Order of two Bloch levels at Y in an orthorhombic lattice with space group Pma2

A particle in the infinite continuum has H = −∇² + V, with

V = 0.1 C₁ + 0.1 C₂ + 0.05 C₃ + 0.1 C₄
C₁ = cos z
C₂ = sin z
C₃ = cos y
C₄ = sin x sin y sin z

The coordinates are the phases bᵢ·r of the cell's reciprocal basis, so ∇² = ∂x² + 1.5∂y² + 0.5∂z², with energies in units of ħ²b₁²/2m. Reciprocal vectors G = (h, j, l) have integer entries, and |G|² = h² + 1.5j² + 0.5l².

At Bloch vector k = (0, 1/2, 0), sector A is even under (x, y, z) → (−x + π, y, z) and (x + π, −y, z). Sector B is even under (−x + π, y, z), and odd under (−x, −y, z). Bound their lowest levels, E_A and E_B, and Δ = E_B − E_A.

Bounds are rounded outwards (lower ones down, upper ones up), and each term in a sum's upper bound is rounded up. Percentages and bounds on Δ come from the printed numbers.

Term by term V ≥ −(0.1×1 + 0.1×1 + 0.05×1 + 0.1×1) = −0.35, and subdividing the cell proves V ≥ v = −0.237.

Sector A has symmetrized waves of kinetic energy 0.375, 0.875, 0.875, …, of which six are needed.

function | kinetic energy t | mean square
f₁ = cos(y/2) | 0.375 | 1/2
f₂ = cos(y/2) cos z | 0.875 | 1/4
f₃ = cos(y/2) sin z | 0.875 | 1/4
f₄ = sin x sin(y/2) sin z | 1.875 | 1/8
f₅ = cos(3y/2) | 3.375 | 1/2
f₆ = sin x sin(3y/2) sin z | 4.875 | 1/8

C₁f₁ = f₂
C₂f₁ = f₃
C₃f₁ = (1/2) f₁ + (1/2) f₅
C₄f₁ = (1/2) f₄ + (1/2) f₆
Vf₁ = 0.025 f₁ + 0.1 f₂ + 0.1 f₃ + 0.05 f₄ + 0.025 f₅ + 0.05 f₆

So f₁ has energy θ = 0.375 + 0.025 = 0.4, and squared couplings (after normalization) w₂ = 0.1²/2 = 0.005, w₃ = 0.1²/2 = 0.005, w₄ = 0.05²/4 = 0.000625, w₅ = 0.025² = 0.000625 and w₆ = 0.05²/4 = 0.000625. Orthogonal to f₁, H ≥ t + v ≥ 0.875 − 0.237 = 0.638. By the Schur complement, any E below 0.638 with Σ w/(t + v − E) ≤ θ − E is a lower bound. At E = 0.362 the sum is 0.01/0.276 + 0.000625/1.276 + 0.000625/2.776 + 0.000625/4.276 ≤ 0.0363 + 0.0005 + 0.0003 + 0.0002 = 0.0373, and θ − E = 0.038, so E_A ≥ 0.362. Temple's inequality, with variance Σw = 0.011875 and the second level at least 0.638, gives 0.4 − 0.011875/0.238 ≥ 0.350. V averages 0.025 in f₂, so f₁ + u f₂ has energy (0.4 + 0.1 u + 0.45 u²)/(1 + 0.5 u²), and u = −0.2 gives E_A ≤ 0.391.

Sector B starts at t = 0.375, 0.875, 0.875, …, of which six are needed.

function | t | mean square
g₁ = sin(y/2) | 0.375 | 1/2
g₂ = sin(y/2) sin z | 0.875 | 1/4
g₃ = sin(y/2) cos z | 0.875 | 1/4
g₄ = sin x cos(y/2) sin z | 1.875 | 1/8
g₅ = sin(3y/2) | 3.375 | 1/2
g₆ = sin x cos(3y/2) sin z | 4.875 | 1/8

C₁g₁ = g₃
C₂g₁ = g₂
C₃g₁ = −(1/2) g₁ + (1/2) g₅
C₄g₁ = (1/2) g₄ − (1/2) g₆
Vg₁ = −0.025 g₁ + 0.1 g₂ + 0.1 g₃ + 0.05 g₄ + 0.025 g₅ − 0.05 g₆

Here θ = 0.375 − 0.025 = 0.35, and w₂ = 0.1²/2 = 0.005, w₃ = 0.1²/2 = 0.005, w₄ = 0.05²/4 = 0.000625, w₅ = 0.025² = 0.000625 and w₆ = 0.05²/4 = 0.000625. E must stay below 0.875 − 0.237 = 0.638. At E = 0.317 the sum is 0.01/0.321 + 0.000625/1.321 + 0.000625/2.821 + 0.000625/4.321 ≤ 0.0312 + 0.0005 + 0.0003 + 0.0002 = 0.0322, and θ − E = 0.033, so E_B ≥ 0.317. Temple's inequality, with variance Σw = 0.011875, gives 0.35 − 0.011875/0.288 ≥ 0.308. V averages −0.025 in g₂, so g₁ + u g₂ has energy (0.35 + 0.1 u + 0.425 u²)/(1 + 0.5 u²), and u = −0.2 gives E_B ≤ 0.341.

So far −0.074 ≤ Δ ≤ −0.021, which already puts B lower. Now let P project on a sector's n functions of least kinetic energy, listed above or not. Ritz's upper bound ignores the rest. Schur's lower bound keeps the couplings to them, but lowers V to −0.237 among them. Aronszajn's lowers W = V + 0.237 ≥ 0 to WP(PWP)⁻¹PW, and also bounds the second level, which Temple's inequality needs.

sector | n | Ritz (upper) | Schur | Aronszajn | Temple | (upper − best lower)/splitting | time
A | 1 | 0.400 | 0.362 | 0.366 | 0.350 | 68% | 4 ms
A | 3 | 0.38075 | 0.37976 | 0.37977 | 0.37674 | 2.0% | 4 ms
A | 8 | 0.38023 | 0.37983 | 0.37984 | 0.37775 | 0.78% | 5 ms
A | 21 | 0.3798643 | 0.3798617 | 0.3798618 | 0.3798365 | 0.0050% | 6 ms
A | 50 | 0.37986190 | 0.37986188 | 0.37986188 | 0.37986161 | 4.0×10⁻⁵% | 10 ms
B | 1 | 0.350 | 0.317 | 0.321 | 0.308 | 58% | 4 ms
B | 3 | 0.33075 | 0.32979 | 0.32980 | 0.32674 | 1.9% | 3 ms
B | 8 | 0.33026 | 0.32987 | 0.32988 | 0.32778 | 0.76% | 3 ms
B | 21 | 0.3299033 | 0.3299006 | 0.3299007 | 0.3298744 | 0.0052% | 4 ms
B | 50 | 0.32990082 | 0.32990079 | 0.32990079 | 0.32990053 | 6.0×10⁻⁵% | 8 ms

Hence −0.04996111 ≤ Δ ≤ −0.04996106, and B is lower. Among all the levels at this k (uncertified), E_A is band 2 and E_B is band 1.

First-order perturbation theory gives Δ = −0.05. Second order gives 0.4 − 0.01/0.5 − 0.000625/1.5 − 0.000625/3 − 0.000625/4.5 ≈ 0.379236 for A, which is provably too low, by about 1.3% of |Δ|. For B it gives 0.35 − 0.01/0.5 − 0.000625/1.5 − 0.000625/3 − 0.000625/4.5 ≈ 0.329236, which is provably too low, by about 1.3% of |Δ|.

Against E_B ≈ 0.3299008, at n = 8 the Ritz value, 0.3302503, is 0.0003495 too high and the Schur bound, 0.3298792, is 0.0000216 too low. The omitted part of the state has mean kinetic energy 3.9 and mean potential −0.04 (uncertified), where the bound assumes −0.237. Giving every omitted function the least of their kinetic energies, 3.375, makes the Schur bound 0.3297976, which multiplies its error by 4.8. Using the floor −0.35 instead makes the Schur bound 0.3298659, which multiplies its error by 1.6.